Exactly solvable pieces for the spin-1/2 Heisenberg model on the pendant-spin hexagonal close-packed lattice, J = (3/4, 1/3, 1)

Spins 1/2 sit on the infinite hexagonal close-packed lattice with one extra site hanging from every site. Its 3D cell has four sites (A1, A2, B1, B2), and A1(1,0,0) is A1 shifted by (1,0,0) cells. Each cell's 14 bonds form three symmetry classes:
class 1, J₁ = 3/4: A1–A1(1,0,0), A1–A1(0,1,0), A1–A1(1,1,0), A2–A2(1,0,0), A2–A2(0,1,0), A2–A2(1,1,0) (in a layer, making sheets)
class 2, J₂ = 1/3: A1–A2, A1–A2(−1,0,0), A1–A2(0,1,0), A1–A2(0,0,−1), A1–A2(−1,0,−1), A1–A2(0,1,−1) (between layers, making a connected net)
class 3, J₃ = 1: A1–B1, A2–B2 (to the pendant sites, making dimers)
H = Σ J Sᵢ·Sⱼ counts each bond once, with ħ = 1. Bound the ground-state energy per site, e.

Decimal bounds are rounded outwards (lower ones down, upper ones up). Gaps and percentages come from the printed numbers.

Let cₖ be the mean of ⟨S·S⟩ over class k. The classes have 3/2, 3/2 and 1/2 bonds per site, so e = (9/8)c₁ + (1/2)c₂ + (1/2)c₃. An operator inequality on a small piece, averaged over its symmetry copies, constrains c₁, c₂ and c₃ in any state. Minimizing e under such constraints gives a lower bound. A piece's sites are numbered as listed, and a sum of spins shares its letter with its quantum number.

Single bonds allow −3/4 ≤ c₁, c₂, c₃ ≤ 1/4, so e ≥ −51/32, with the optimum c = (−3/4, −3/4, −3/4).

Stars.
(a) On the three-arm star {A1, B1, A1(1,0,0), A1(−1,0,0)}, K = S₂+S₃+S₄ and T = S₁+K give S₁·K = (1/2)T(T+1) − (1/2)K(K+1) − 3/8, with minimum −5/4 at (K, T) = (3/2, 1) (next −3/4 at (1/2, 0), then 1/4 at (1/2, 1)). Its bonds 1–3, 1–4 (class 1) and 1–2 (class 3) give 2c₁ + c₃ ≥ −5/4, which the last optimum's −9/4 violates.
(b) On the seven-arm star {A1, A2, B1, A2(−1,0,0), A2(0,1,0), A2(0,0,−1), A2(−1,0,−1), A2(0,1,−1)}, K = S₂+…+S₈ and T = S₁+K give S₁·K = (1/2)T(T+1) − (1/2)K(K+1) − 3/8, with minimum −9/4 at (K, T) = (7/2, 3) (next −7/4 at (5/2, 2), then −5/4 at (3/2, 1)). Its bonds 1–2, 1–4, 1–5, 1–6, 1–7, 1–8 (class 2) and 1–3 (class 3) give 6c₂ + c₃ ≥ −9/4, which the last optimum's −21/4 violates.
(c) The seven-arm star {A1, B1, A1(1,0,0), A1(−1,0,0), A1(0,1,0), A1(0,−1,0), A1(1,1,0), A1(−1,−1,0)} has the levels of (b). Its bonds 1–3, 1–4, 1–5, 1–6, 1–7, 1–8 (class 1) and 1–2 (class 3) give 6c₁ + c₃ ≥ −9/4, which the last optimum's −21/4 violates.
By (a), (b) and (c), e = (11/32)(2c₁ + c₃) + (1/12)(6c₂ + c₃) + (7/96)(6c₁ + c₃) ≥ −55/128 − 3/16 − 21/128 = −25/32, now at c = (−1/4, −1/4, −3/4).

Simplices gain nothing, as c = (−1/4, −1/4, −3/4) still satisfies all 3 inequalities kept for these pieces, which aren't listed here.

Complete multipartite pieces.
(d) On the triangular bipyramid {A1, A1(1,0,0), A1(0,−1,0), A2, A2(0,0,−1)}, K = S₄+S₅ and T = S₁+S₂+S₃+K give S₁·S₂ + S₁·S₃ + S₁·K + S₂·S₃ + S₂·K + S₃·K = (1/2)T(T+1) − (1/2)K(K+1) − 9/8, with minimum −7/4 at (K, T) = (1, 1/2) (next −3/4 at (0, 1/2), then −1/4 at (1, 3/2)). Its bonds 1–2, 1–3, 2–3 (class 1) and 1–4, 1–5, 2–4, 2–5, 3–4, 3–5 (class 2) give 3c₁ + 6c₂ ≥ −7/4, which the last optimum's −9/4 violates.
By c₃ ≥ −3/4, (a) and (d), e = (1/16)c₃ + (7/16)(2c₁ + c₃) + (1/12)(3c₁ + 6c₂) ≥ −3/64 − 35/64 − 7/48 = −71/96, now at c = (−1/4, −1/6, −3/4).

Pieces with weighted inner bonds.
(e) On the tailed triangle {A1, B1, A1(1,0,0), A1(0,−1,0)}, K = S₃+S₄, L = S₂+K and T = S₁+L give 2S₁·L + S₃·S₄ = T(T+1) − L(L+1) + (1/2)K(K+1) − 3/2, with minimum −9/4 at (K, L, T) = (0, 1/2, 0) and (1, 3/2, 1) (next −5/4 at (1, 1/2, 0)). Its bonds 1–3, 1–4, 3–4 (class 1) and 1–2 (class 3), counted with their weights, give 5c₁ + 2c₃ ≥ −9/4, which the last optimum's −11/4 violates.
(f) On the 8-site piece {A1, B1, A2, A2(−1,0,0), A2(0,1,0), A2(0,0,−1), A2(−1,0,−1), A2(0,1,−1)}, K = S₃+S₄+S₅, L = S₆+S₇+S₈, M = S₂+K+L and T = S₁+M give 3S₁·M + S₆·S₇ + S₆·S₈ + S₇·S₈ + S₃·S₄ + S₃·S₅ + S₄·S₅ = (3/2)T(T+1) − (3/2)M(M+1) + (1/2)L(L+1) + (1/2)K(K+1) − 27/8, with minimum −21/4 at (K, L, M, T) = (1/2, 1/2, 3/2, 1), (1/2, 3/2, 5/2, 2) and (3/2, 3/2, 7/2, 3) (next −15/4), up to swapping like groups of sites. Its six class-1, six class-2 and one class-3 bonds, counted with their weights, give 6c₁ + 18c₂ + 3c₃ ≥ −21/4, which the last optimum's −27/4 violates.
By c₃ ≥ −3/4, (e) and (f), e = (1/30)c₃ + (23/120)(5c₁ + 2c₃) + (1/36)(6c₁ + 18c₂ + 3c₃) ≥ −1/40 − 69/160 − 7/48 = −289/480, now at c = (−3/20, −7/60, −3/4).

Trial states give upper bounds.
Point the spins in a plane, with A1 at 0°, A2 at 0°, B1 at 180°, B2 at 180°, and turn them by 135°, 135° and 0° per cell along the three axes. Then c₁ = (1/12)cos 90° + (1/6)cos 135°, c₂ = (1/12)cos 0° + (1/6)cos 135° and c₃ = (1/4)cos 180°, so e ≤ −0.2748.
Put A2 and B1 down and A1 and B2 up, reversing with each step along the second axis. Then 4 of 6, 4 of 6 and 2 of 2 bonds are antiparallel, so c = (−1/12, −1/12, −1/4) and e ≤ −25/96 < −0.2604.
On each antiparallel bond of class 1 or 3, with i up and j down, now apply exp(−2iθ SˣᵢSʸⱼ), and write s = sin θ, u = cos θ. These gates commute, and a partner of spin S shortens a site's mean spin by u^(2S). Summing 2S over a site's partners gives m = 5 (A1, A2) and 1 (B1, B2). With g = uᵐ⁻¹, a gated bond's ⟨S·S⟩ is multiplied by gᵢgⱼ + s(gᵢ + gⱼ), and any other's by u^(2S) for each partner that its ends don't share:
  c₁ = (1/12)u⁶ − (1/6)u⁸ − (1/3)su⁴
  c₂ = −(1/12)u¹⁰
  c₃ = −(1/4)u⁴ − (1/4)s − (1/4)su⁴
At s = 0.28, c ≈ (−0.1343, −0.0554, −0.3418) and e ≤ −0.3496.
Or isolate the bonds {A1, B1} and {A2, B2}, repeated in every cell. Rotation-averaged ground states make all other bonds vanish. So e ≤ (−2 × 3/4)/4 = −3/8 = −0.375.

Each row keeps the pieces above it, except in the last column. Gaps run from the exact fractions above to the −3/8 of the product of pieces, relative to its magnitude.
pieces added | inequalities kept for these pieces (the strongest for each left side) | e ≥ | gap | e ≥ from these and single bonds
single bonds | 6 | −1.5938 | 325% | −1.5938
stars | 13 | −0.7813 | 108% | −0.7813
simplices | 3 | −0.7813 | 108% | −0.7813
complete multipartite pieces | 6 | −0.7396 | 97% | −0.9375
pieces with weighted inner bonds | 60 | −0.6021 | 61% | −0.6021
The last column also rests on:
  3c₁ ≥ −3/4, from equal weights on the triangle {A1, A1(1,0,0), A1(1,1,0)}
  c₁ + 2c₂ ≥ −3/4, from equal weights on the triangle {A1, A2, A2(0,1,0)}
  4c₁ ≥ −2, from equal weights on the square {A1, A1(1,0,0), A1(0,−1,0), A1(1,1,0)} (opposite corners first)
  4c₁ + 4c₂ ≥ −2, from equal weights on the square pyramid {A2, A1, A2(1,1,0), A1(1,0,0), A2(0,1,0)}
  for simplices, e = (1/2)c₃ + (7/24)(3c₁) + (1/4)(c₁ + 2c₂) ≥ −3/8 − 7/32 − 3/16 = −25/32
  for complete multipartite pieces, e = (1/2)c₃ + (5/32)(4c₁) + (1/8)(4c₁ + 4c₂) ≥ −3/8 − 5/16 − 1/4 = −15/16
Of the inequalities kept in all rows together, 72 aren't printed above, as no bound in the table needs them.

So −0.6021 ≤ e ≤ −0.3750. The product of pieces, with c = (0, 0, −3/4), leaves slack 0 in c₃ ≥ −3/4, 3/4 in (e) and 3 in (f). Multiplied by 1/30, 23/120 and 1/36, that is 0%, 63% and 37% of the gap of 109/480. With e ≤ −3/8, single bonds and the lettered inequalities force −0.417 ≤ c₁ ≤ 0.087; c₂ ≥ −0.209.

Varying J₂ alone also uses:
  18c₁ + 16c₂ ≥ −13/2, from weights 6 (1–2), 3 (1–3, 1–4, 1–5, 1–6, 2–3, 2–4, 2–5, 2–6) and 2 (4–5, 4–6) on the 6-site piece {A1, A1(1,0,0), A1(1,1,0), A1(0,−1,0), A2, A2(0,0,−1)}
  15c₁ + 2c₃ ≥ −15/4, from weights 2 (1–2, 1–3, 1–4, 1–5, 1–6, 1–7, 1–8) and 1 (3–4, 5–6, 7–8) on the 8-site piece {A1, B1, A1(1,0,0), A1(0,−1,0), A1(−1,0,0), A1(−1,−1,0), A1(0,1,0), A1(1,1,0)}
The bound is then a broken line:
J₂ | optimal c | e ≥
0 to 21/11 | (−3/20, −7/60, −3/4) | −87/160 − (7/40)J₂
21/11 to 2 | (−41/196, −67/392, −15/49) | −87/224 − (201/784)J₂